The first gap of the optical superlattice −0.8 cos 2x + 1.5 cos 6x

An atom on the infinite line has H = −d²/dx² + V with V = −0.8 cos 2x + 1.5 cos 6x, of period π, in recoil units. Bound the gap between bands 1 and 2.

Bounds are rounded outwards (lower ones down, upper ones up). Percentages, and bounds on the gap for this V, come from the printed numbers.

V is even, so by Floquet theory gap n lies between the levels aₙ and bₙ that grow out of cos nx and sin nx. Here they are a₁ and b₁, of antiperiod π. Subdividing the period proves V ≥ v = −1.92, against −2.3 from the amplitudes alone.

a₁ is the lowest level among cos x, cos 3x, cos 5x, …, where
V cos x = −0.4 cos x − 0.4 cos 3x + 0.75 cos 5x + 0.75 cos 7x
V cos 3x = −0.4 cos x + 0.75 cos 3x − 0.4 cos 5x + 0.75 cos 9x
V cos 5x = 0.75 cos x − 0.4 cos 3x − 0.4 cos 7x + 0.75 cos 11x
Twice the mean of f(H − E)g, for f and g up to cos 5x, is the matrix

  [0.6 − E, −0.4, 0.75]
  [−0.4, 9.75 − E, −0.4]
  [0.75, −0.4, 25 − E]

At E = 0.561 its pivots in Gaussian elimination (exact in sign) are 0.0390, 5.09 and −0.439. As one is negative, min–max gives a₁ < 0.561. On the omitted waves H − E ≥ q² + v − E, where q ≥ 7 is the wave number. So the Schur complement is at least the matrix minus Σ uuᵀ/(q² + v − E), with u each wave's column of couplings. For the lower bound take E = 0.548:

omitted | u | denominator
cos 7x | (0.75, 0, −0.4) | 49 − 1.92 − 0.548 = 46.532
cos 9x | (0, 0.75, 0) | 81 − 1.92 − 0.548 = 78.532
cos 11x | (0, 0, 0.75) | 121 − 1.92 − 0.548 = 118.532

The entries that change are
(1, 1): 0.052 − 0.5625/46.532 ≈ 0.039912
(1, 3): 0.75 + 0.3/46.532 ≈ 0.756447
(2, 2): 9.202 − 0.5625/78.532 ≈ 9.194837
(3, 3): 24.452 − 0.16/46.532 − 0.5625/118.532 ≈ 24.443816

The pivots become 0.0399, 5.19 and 0.163. As none is negative, a₁ ≥ 0.548.

b₁ is the lowest level among sin x, sin 3x, sin 5x, …, where
V sin x = 0.4 sin x − 0.4 sin 3x − 0.75 sin 5x + 0.75 sin 7x
V sin 3x = −0.4 sin x − 0.75 sin 3x − 0.4 sin 5x + 0.75 sin 9x
V sin 5x = −0.75 sin x − 0.4 sin 3x − 0.4 sin 7x + 0.75 sin 11x
Up to sin 5x the matrix is

  [1.4 − E, −0.4, −0.75]
  [−0.4, 8.25 − E, −0.4]
  [−0.75, −0.4, 25 − E]

At E = 1.352 its pivots are 0.0480, 3.56 and −0.477. As one is negative, b₁ < 1.352. For the lower bound take E = 1.339:

omitted | u | denominator
sin 7x | (0.75, 0, −0.4) | 49 − 1.92 − 1.339 = 45.741
sin 9x | (0, 0.75, 0) | 81 − 1.92 − 1.339 = 77.741
sin 11x | (0, 0, 0.75) | 121 − 1.92 − 1.339 = 117.741

The entries that change are
(1, 1): 0.061 − 0.5625/45.741 ≈ 0.0487
(1, 3): −0.75 + 0.3/45.741 ≈ −0.7434
(2, 2): 6.911 − 0.5625/77.741 ≈ 6.9038
(3, 3): 23.661 − 0.16/45.741 − 0.5625/117.741 ≈ 23.6527

The pivots become 0.0487, 3.62 and 0.607. As none is negative, b₁ ≥ 1.339.

So 0.778 ≤ b₁ − a₁ ≤ 0.804. With other numbers of waves in each sector:

waves | a₁ | b₁ | uncertainty/gap | time
1 | [0.538, 0.601] | [1.333, 1.401] | 17% | 2 ms
2 | [0.546, 0.583] | [1.337, 1.377] | 9.7% | 2 ms
3 | [0.548, 0.561] | [1.339, 1.352] | 3.3% | 2 ms
4 | [0.548636, 0.548660] | [1.340119, 1.340159] | 0.0081% | 2 ms
5 | [0.5486367, 0.5486419] | [1.3401204, 1.3401264] | 0.0014% | 2 ms
6 | [0.54863677, 0.54863762] | [1.34012054, 1.34012135] | 0.00021% | 2 ms

The gap therefore lies in [0.79148292, 0.79148458].

A band's Wannier function is centred on x = 0 if its two edges have the same parity, and on π/2 otherwise (Kohn, Zak). Certified with up to 24 waves, and rounded outwards:

band | bottom | top | centre
1 | a₀ ≥ −0.11 | a₁ ≤ 0.55 | 0
2 | b₁ ≥ 1.34 | b₂ ≤ 3.89 | 0
3 | a₂ ≥ 4.05 | b₃ ≤ 8.26 | π/2

Changing one amplitude:

amplitude of cos 6x | a₁ − b₁
−1.5 | [−0.805, −0.804]
0 | [−0.799, −0.798]
0.75 | [−0.795, −0.794]
1.5 | [−0.792, −0.791]
3 | [−0.785, −0.784]
4.5 | [−0.777, −0.776]